A one-dimensional mixture of three Bose gases with contact repulsion

Spinless particles fill an infinite line, with ħ = 1, total density 1 and pair potentials λc δ(x − x′). We bound the ground-state energy per particle, E, at λ = 0.02, 0.2, 0.5 and 5.

Species | Density | Mass | c with A | c with B | c with C
A (boson) | 0.2 | 1 | 3 | 1 | 2
B (boson) | 0.3 | 1.25 | 1 | 8 | 2
C (boson) | 0.5 | 1 | 2 | 2 | 2

Bounds on E and e(γ) are rounded outwards (lower ones down, upper ones up). Gaps come from the printed numbers.

A Lieb–Liniger gas of density n, inverse mass μ and coupling g has the energy density μn³e(γ)/2, with γ = g/(μn). Here e rises from γ at weak coupling to π²/3, and is enclosed from its integral equation, at the unrounded γ. The lowest state of any symmetry is bosonic, so this is a lower bound for any set of species that share μ and g. Split H into such pieces, where the μ's of those that hold a species add to at most its 1/mass, and the g's of those that hold a pair to at most its λc. The pieces' energies add to a lower bound.

λ | Piece | n | μ | g | γ | e(γ) ≥ | Energy
0.02 | ABC | 1 | 0.24 | 0.02 | 0.0833 | 0.07357 | 0.008828
0.02 | BC | 0.8 | 0.19 | 0.02 | 0.132 | 0.1124 | 0.005467
0.02 | A | 0.2 | 0.76 | 0.04 | 0.263 | 0.2103 | 0.000639
0.02 | B | 0.3 | 0.37 | 0.12 | 1.08 | 0.6782 | 0.003388
So E ≥ 0.01832. Unused coupling: AC 0.02.
0.2 | ABC | 1 | 0.36 | 0.2 | 0.556 | 0.3995 | 0.0719
0.2 | AC | 0.7 | 0.37 | 0.071 | 0.274 | 0.2180 | 0.0138
0.2 | BC | 0.8 | 0.19 | 0.129 | 0.849 | 0.5627 | 0.0274
0.2 | A | 0.2 | 0.27 | 0.329 | 6.09 | 1.931 | 0.0021
0.2 | B | 0.3 | 0.25 | 1.271 | 16.9 | 2.639 | 0.0089
So E ≥ 0.124. Unused coupling: AC 0.129, BC 0.071.
0.5 | ABC | 1 | 0.49 | 0.5 | 1.02 | 0.6490 | 0.1590
0.5 | AC | 0.7 | 0.2 | 0.12 | 0.857 | 0.5671 | 0.0195
0.5 | BC | 0.8 | 0.31 | 0.38 | 1.53 | 0.8753 | 0.0695
0.5 | A | 0.2 | 0.31 | 0.88 | 14.2 | 2.539 | 0.0031
So E ≥ 0.251. Unused coupling: AC 0.38, BB 3.12, BC 0.12.
5 | ABC | 1 | 0.71 | 5 | 7.04 | 2.047 | 0.7267
5 | AC | 0.7 | 0.2 | 3.1 | 22.1 | 2.771 | 0.0950
5 | BC | 0.8 | 0.09 | 1.87 | 26.0 | 2.838 | 0.0654
5 | A | 0.2 | 0.09 | 6.9 | 383 | 3.255 | 0.0012
So E ≥ 0.888. Unused coupling: AC 1.9, BB 33.13, BC 3.13, CC 0.03.

From above, a group of species shares one Lieb–Liniger wavefunction, with μ averaged over its particles and g over its pairs. Groups that overlap are independent, and add the mean field λc n n′ for each two of their species. Separate domains divide the line; n is then the density inside one, and its energy is weighted by its share.

λ | Group | Domain (share) | n | μ | g | γ | e(γ) ≤ | Energy
0.02 | AC | 1 (1) | 0.7 | 1 | 51/1225 | 0.0595 | 0.05355 | 0.009184
0.02 | B | 1 (1) | 0.3 | 0.8 | 0.16 | 0.667 | 0.4641 | 0.005012
Mean field adds 0.007200, so E ≤ 0.02140.
0.2 | AC | 1 (1) | 0.7 | 1 | 102/245 | 0.595 | 0.4228 | 0.0725
0.2 | B | 1 (1) | 0.3 | 0.8 | 1.6 | 6.67 | 2.004 | 0.0216
Mean field adds 0.0720, so E ≤ 0.167.
0.5 | A | 1 (0.53) | 20/53 | 1 | 1.5 | 3.98 | 1.580 | 0.0225
0.5 | B | 1 (0.53) | 30/53 | 0.8 | 4 | 8.83 | 2.222 | 0.0854
0.5 | C | 2 (0.47) | 50/47 | 1 | 1 | 0.940 | 0.6095 | 0.1724
Mean field adds 0.0566, so E ≤ 0.337.
5 | ABC | 1 (1) | 1 | 0.94 | 12.3 | 13.1 | 2.491 | 1.1708
So E ≤ 1.171.

Method | λ = 0.02 | λ = 0.2 | λ = 0.5 | λ = 5
E ≥, pieces of one species (0.02 s per λ) | 0.01038 | 0.060 | 0.102 | 0.217
E ≥, pieces of up to two species (0.05 s) | 0.01633 | 0.104 | 0.202 | 0.602
E ≥, pieces of up to three species (0.07 s) | 0.01832 | 0.124 | 0.251 | 0.888
E ≤, all independent | 0.02159 | 0.173 | 0.383 | 3.018
E ≤, one group | 0.02230 | 0.179 | 0.368 | 1.171
E ≤, all apart | 0.03116 | 0.226 | 0.431 | 1.198
E ≤, best grouping | 0.02140 | 0.167 | 0.337 | 1.171
best gap/upper bound | 14% | 26% | 26% | 24%